Ising model on the ruby lattice, with J₁, J₂ and J₄

The infinite ruby lattice has sites (−1,−1), (2,−1), (1,1), (3,1), (−1,2), (1,3), repeated with periods (5,0) and (0,5), with metric R² = x² + xy + y². Each site has a spin σ = ±1, and H = Σ J σᵢσⱼ, counting each pair once, with couplings labelled by symmetry class.

class | R² | example | pairs per site
1 | 3 | (2,−1) to (1,1) | 1
2 | 4 | (1,1) to (3,1) | 1
4 | 9 | (−2,1) to (1,1) | 1

Bound the ground-state energy per site, E₀, for (J₁, J₂, J₄) = (4, 1, 3), (3, −3, 2), (4, 1, 1) and (−3, −2, 3).

With spatial averages C = ⟨σᵢσⱼ⟩, the energy per site is E = J₁C₁ + J₂C₂ + J₄C₄. An inequality that holds in every state of a small cluster can be averaged over all the cluster's symmetry images. That makes it a linear constraint on these moments in any configuration, periodic or not. Below, a, b, c, … are the values on a cluster's sites, in order, and brackets give the classes of their pairs. Each step adds a constraint that the last optimum violates, and minimizes E again. The steps were picked from a wider search, with the final certificate known.

For (4, 1, 3), E = 4C₁ + C₂ + 3C₄. Term by term, E ≥ −8 at the moments (C₁, C₂, C₄) = (−1, −1, −1).
On the triangle a (−2,1), b (1,1), c (−1,2) [ac, bc in class 1; ab in 4], ⟨(a+b+c)²⟩ = 3 + 4C₁ + 2C₄ ≥ 1, as the sum is odd, so L₁ = 1 + 2C₁ + C₄ ≥ 0. It was −2 at the last optimum; now linear programming gives E ≥ −4 at (0, −1, −1).
On the equilateral triangle a (1,−2), b (−2,1), c (1,1) [all pairs in class 4], (a+b+c)² ≥ 1 gives L₂ = 1 + 3C₄ ≥ 0. It was −2; now E ≥ −10/3 at (−1/3, −1, −1/3).
On (1,1), (3,1), (1,3) [all pairs in class 2], (a+b+c)² ≥ 1 gives L₃ = 1 + 3C₂ ≥ 0. It was −2; now E ≥ −8/3 at (−1/3, −1/3, −1/3).
The certificate is E + 8/3 = 2L₁ + (1/3)L₂ + (1/3)L₃, in which no term is negative. From above, a search of periodic cells suggests σ = −1 only at (2,−1), (1,1), (3,1), with periods (5,0), (0,5) (6-site cell). Per cell 4 of 6, 4 of 6 and 4 of 6 pairs are antiparallel, which matches the optimum, so E₀ = −8/3.
Relative to the ordering energy (a uniformly random configuration’s energy minus this one’s), 8/3, the gap went 200%, 50%, 25%, 0, and dropping one constraint reopens it to 100% (L₁), 25% (L₂) or 25% (L₃). For general couplings the multipliers are J₁/2 on L₁, (2J₄ − J₁)/6 on L₂ and J₂/3 on L₃. Varying J₄ alone, the proof holds for J₄ ≥ 2. Below 2 the structure is beaten by σ = −1 only where y ≡ 1, 4, 7, 8 mod 10 (12-site cell), with moments (−1, −1/3, 1).

For (3, −3, 2), E = 3C₁ − 3C₂ + 2C₄. With L₁ to L₃, E ≥ −14/3 at (−1/3, 1, −1/3).
The certificate is E + 14/3 = (3/2)L₁ + (1/6)L₂ + 3(1 − C₂). Take σ = −1 only where y ≡ 0 mod 2 (12-site cell). Per cell 8 of 12, 0 of 12 and 8 of 12 pairs are antiparallel, which matches the optimum, so E₀ = −14/3.
Relative to the ordering energy, 14/3, dropping one constraint reopens the gap to 43% (L₁) or 7.1% (L₂). The simpler choice of σ = −1 only where x ≡ 1, 3 mod 5 (6-site cell) has moments (−1, 1, 1), so the certificate's nonzero term is L₂ = 4, and it lies (1/6)·4 = 2/3 above the lower bound.

For (4, 1, 1), E = 4C₁ + C₂ + C₄. With L₁ to L₃, E ≥ −10/3 at (−1, −1/3, 1).
The certificate is E + 10/3 = L₁ + (1/3)L₃ + 2(1 + C₁). Take σ = −1 only where y ≡ 1, 4, 7, 8 mod 10 (12-site cell). Per cell 12 of 12, 8 of 12 and 0 of 12 pairs are antiparallel, which matches the optimum, so E₀ = −10/3.
Relative to the ordering energy, 10/3, dropping one constraint reopens the gap to 40% (L₁) or 20% (L₃). For general couplings the multipliers are J₄ on L₁, J₂/3 on L₃ and J₁ − 2J₄ on (1 + C₁). Varying J₂ alone, the proof holds for J₂ ≥ 0. Below 0 the structure is beaten by σ = −1 only where x ≡ 1, 3 mod 5 (6-site cell), with moments (−1, 1, 1).

For (−3, −2, 3), E = −3C₁ − 2C₂ + 3C₄. With L₁ to L₃, E ≥ −6 at (1, 1, −1/3).
On the sites of L₁, (a+b−c)² ≥ 1 gives L₄ = 1 − 2C₁ + C₄ ≥ 0. It was −4/3; now E ≥ −4 at (1/3, 1, −1/3).
The certificate is E + 4 = (1/2)L₂ + (3/2)L₄ + 2(1 − C₂). Take σ = −1 only where y ≡ 1, 2, 3, 4 mod 10 (12-site cell). Per cell 4 of 12, 0 of 12 and 8 of 12 pairs are antiparallel, which matches the optimum, so E₀ = −4.
Relative to the ordering energy, 4, the gap went 50%, 0, and dropping one constraint reopens it to 25% (L₂) or 50% (L₄). As C₁ = 1/3 + (1/6)L₂ − (1/2)L₄, any configuration within ε of E₀ has 1/3 − (1/3)ε ≤ C₁ ≤ 1/3 + (1/3)ε.

The searches whose results were kept took 0.4 s.